7 repelling beads joined by 10 springs

Classical beads a to g move in three dimensions. Each of the springs ab, ae, bc, bd, bg, cd, cf, de, df, dg has the energy r²/2, and each of the 21 pairs of beads adds 1/r, r being their distance. Springs can cross. Enclose the lowest energy E₀.

Bounds are rounded outwards (lower ones down, upper ones up), the best c down, and energies in other dimensions up. Gaps come from the printed bounds.

For any w > 0, 1/r ≥ m(w) − wr²/2 with m = (3/2)w^(1/3), and equality at w = 1/r³. Giving each pair a weight w leaves Σ m(w) plus a quadratic form in the positions, with the matrix Ω = L − L(w), where L is the springs' graph Laplacian and L(w) that of the weights. So Ω ⪰ 0 proves E₀ ≥ Σ m(w).

Equal weights. The degrees are 2, 4, 3, 5, 2, 2, 2, and det(λ − L) = λ(λ⁶ − 20λ⁵ + 157λ⁴ − 616λ³ + 1269λ² − 1296λ + 511). Its lowest nonzero root, 1.1105, must cover the eigenvalue 7w of L(w), so w = 0.1586 (rounded down) and E₀ ≥ 17.05.

Paths. There are 10, 10, 1 pairs at graph distances D = 1, 2, 3. Try w = c/D³. By Cauchy–Schwarz a pair's r² is at most D times the sum of r² along a shortest path, so it loads each spring there by c/D², shared equally among such paths. The eight heaviest loads, divided by c, are
de: 1 + 4/4 + (1/3)/9 = 2.037
ab: 1 + 3/4 + (2/3)/9 = 1.8241
df: 1 + (5/2)/4 + (2/3)/9 = 1.6991
dg: 1 + (5/2)/4 = 1.625
bc: 1 + 2/4 + (1/3)/9 = 1.537
bd: 1 + (3/2)/4 + (1/3)/9 = 1.412
bg cd: 1 + (3/2)/4 = 1.375
ae: 1 + 1/4 + (1/3)/9 = 1.287
Loads up to 1 keep Ω ⪰ 0, so c ≈ 0.4909. The unrounded c gives m ≈ 1.1833, 0.5916, 0.3944 and E₀ ≥ 18.14. Testing Ω directly allows c = 0.6339, for 19.75.

Free weights. E is convex in the Gram matrix of the beads, so its minimum in 6 dimensions is easy to find, and its unrounded distances give the best w, here rounded down.
pairs | D | r | w | m
ab | 1 | 1.291 | 0.464 | 1.16126
ae | 1 | 1.118 | 0.715 | 1.34130
bc | 1 | 1.228 | 0.54 | 1.22149
bd | 1 | 1.038 | 0.893 | 1.44447
bg | 1 | 1.121 | 0.71 | 1.33817
cd | 1 | 1.055 | 0.85 | 1.42090
cf | 1 | 1.053 | 0.856 | 1.42424
de | 1 | 1.381 | 0.379 | 1.08552
df | 1 | 1.240 | 0.525 | 1.21007
dg | 1 | 1.220 | 0.55 | 1.22898
ac | 2 | 2.284 | 0.0839 | 0.65667
ad | 2 | 1.814 | 0.167 | 0.82603
ag | 2 | 2.067 | 0.113 | 0.72519
be | 2 | 1.611 | 0.239 | 0.93087
bf | 2 | 2.028 | 0.119 | 0.73780
ce | 2 | 2.186 | 0.0957 | 0.68611
cg | 2 | 1.736 | 0.191 | 0.86384
ef | 2 | 2.390 | 0.0732 | 0.62747
eg | 2 | 2.073 | 0.112 | 0.72304
fg | 2 | 2.159 | 0.0994 | 0.69484
af | 3 | 2.913 | 0.0404 | 0.51470
Ω has the diagonal 0.417, 1.035, 0.383, 1.636, 0.386, 0.287, 0.225, and exact elimination finds only the positive pivots 0.417, 0.346, 0.008, 0.835, 0.002, 0.0009. So E₀ ≥ 20.8629. Weights of 14 digits (<0.01 s) give 20.871003, and with the best of 150 descents in 3D,
20.871003 ≤ E₀ ≤ 20.871004.

Relative to the upper bound, the gap is 18% with equal weights, 13% with paths, 5.4% with the best c and under 0.0001% with free weights. The relaxed optimum spans 3 dimensions (numerically), with Σx² = 5.79, 2.25, 1.15 along its principal axes. The best energies found in 1D (24.1447) and in 2D (21.1943) obey the same bound.